Barta's bound for the Heisenberg model on a 19-site fragment of the body-centred cubic lattice

For 19 spins 1/2, H = Σ Sᵢ·Sⱼ over 26 bonds: 1–5, 2–6, 3–7, 3–8, 4–8, 4–9, 5–7, 5–10, 6–9, 6–12, 7–13, 7–15, 8–15, 8–16, 9–14, 9–16, 10–15, 11–15, 11–16, 12–16, 13–17, 14–19, 15–17, 15–18, 16–18, 16–19. Bound the lowest energy E with total Sᶻ = 3/2, and the step from E to the lowest energy with Sᶻ = 5/2.

Bounds are rounded outwards (lower ones down, upper ones up) unless marked “about”. Errors and the step's range come from the printed bounds.

Rotating the sublattice {3,4,5,6,13,14,15,16} by π about z (Marshall) makes every exchange element −1/2, so E ≥ min Hψ/ψ for any ψ > 0 on the 75,582 configurations with 8 spins down. By Lieb–Mattis the ground state has spin (11 − 8)/2 = 3/2, so E is its energy. If a counts antiparallel bonds, ψ = 1 has Hψ/ψ = 6.5 − a. As a is at most 26 and averages 26×2×8×11/(19×18) = 2288/171, −19.5 ≤ E ≤ −6.880.

Take ψ = tᵃ with t = 1.25. Exchanging an antiparallel bond's spins adds −½t^(the change in a) to the diagonal energy. The worst configuration at 11 of the 22 values of a:
a | configurations | down spins of the worst | Hψ/ψ
26 | 1 | {3,4,5,6,13,14,15,16} | −6.5 − ½(4t⁻² + 2t⁻³ + 6t⁻⁴ + 2t⁻⁵ + 8t⁻⁶ + 4t⁻⁸) ≥ −11.233
23 | 10 | {3,4,6,10,13,14,15,16} | −5 − ½(t³ + 5t⁻² + t⁻³ + 8t⁻⁴ + t⁻⁵ + 5t⁻⁶ + 2t⁻⁸) ≥ −10.458
21 | 112 | {1,5,6,8,13,14,15,16} | −4 − ½(2t² + 2t⁻¹ + 5t⁻² + 2t⁻³ + 10t⁻⁴) ≥ −10.523
19 | 718 | {5,7,8,9,12,15,17,19} | −3 − ½(2t² + 5 + 2t⁻¹ + 6t⁻² + t⁻³ + 3t⁻⁴) ≥ −10.653
17 | 3444 | {6…10,15,17,19} | −2 − ½(2t⁴ + 2t + 5 + t⁻¹ + 7t⁻²) ≥ −10.832
15 | 9742 | {6…10,14,15,17} | −1 − ½(3t⁴ + 2t² + 2t + 3 + t⁻¹ + 4t⁻²) ≥ −10.655
13 | 13,640 | {6,7,9,10,11,14,15,17} | −½(t⁶ + 3t⁴ + 2t² + 2t + 3 + t⁻¹ + t⁻²) ≥ −10.602
11 | 7984 | {2,4,8,10,11,14,15,17} | 1 − ½(t⁶ + 3t⁴ + t³ + 4t² + 2) ≥ −9.672
9 | 1884 | {1,3,5,6,7,9,13,14} | 2 − ½(t⁸ + t⁶ + t⁴ + t³ + 3t² + t + 1) ≥ −8.554
7 | 206 | {1,2,4,6,9,13,14,17} | 3 − ½(t⁸ + t⁶ + 2t⁴ + t³ + 2t²) ≥ −6.869
5 | 12 | {5,7,10,11,13,15,17,18} | 4 − ½(t⁸ + 3t⁴ + t²) ≥ −3.424
The other values of a give at least −11.188, so E ≥ −11.233.

For comparison, H is the sum of the stars of 2, 3 and 6 bonds around {3,4,5,6,13,14,15,16}, with the minima −(2 + 2)/4, −(3 + 2)/4 and −(6 + 2)/4, so E ≥ −4×1 − 2×1.25 − 2×2 = −10.5.

The eigenvector certifies −9.52865 ≤ E ≤ −9.52864. Barta's and Rayleigh's bounds, each optimized, with parameters counted after symmetry and errors relative to that upper end:
  tᵃ (1 parameter, 0.2 s): −11.188 (17%) and −8.749 (8.2%)
  a factor per bond and site (21 parameters, 0.9 s): −10.357 (8.7%) and −9.208 (3.4%)
  + pairs at distance 2 (43 parameters, 2 s): −10.088 (5.9%) and −9.380 (1.6%)
  + all pairs (81 parameters, 6 s): −9.964 (4.6%) and −9.462 (0.70%)
Rayleigh's best t is about 1.373, and at its unrounded value Barta's bound is about −17.2.

With 7 spins down, such functions give [−9.43, −8.856]. So by them alone the step lies between −9.43 + 9.462 = 0.032 and −8.856 + 9.964 = 1.108. That sector's eigenvector certifies [−8.92660, −8.92659], and the two eigenvectors narrow the difference to [0.60204, 0.60206].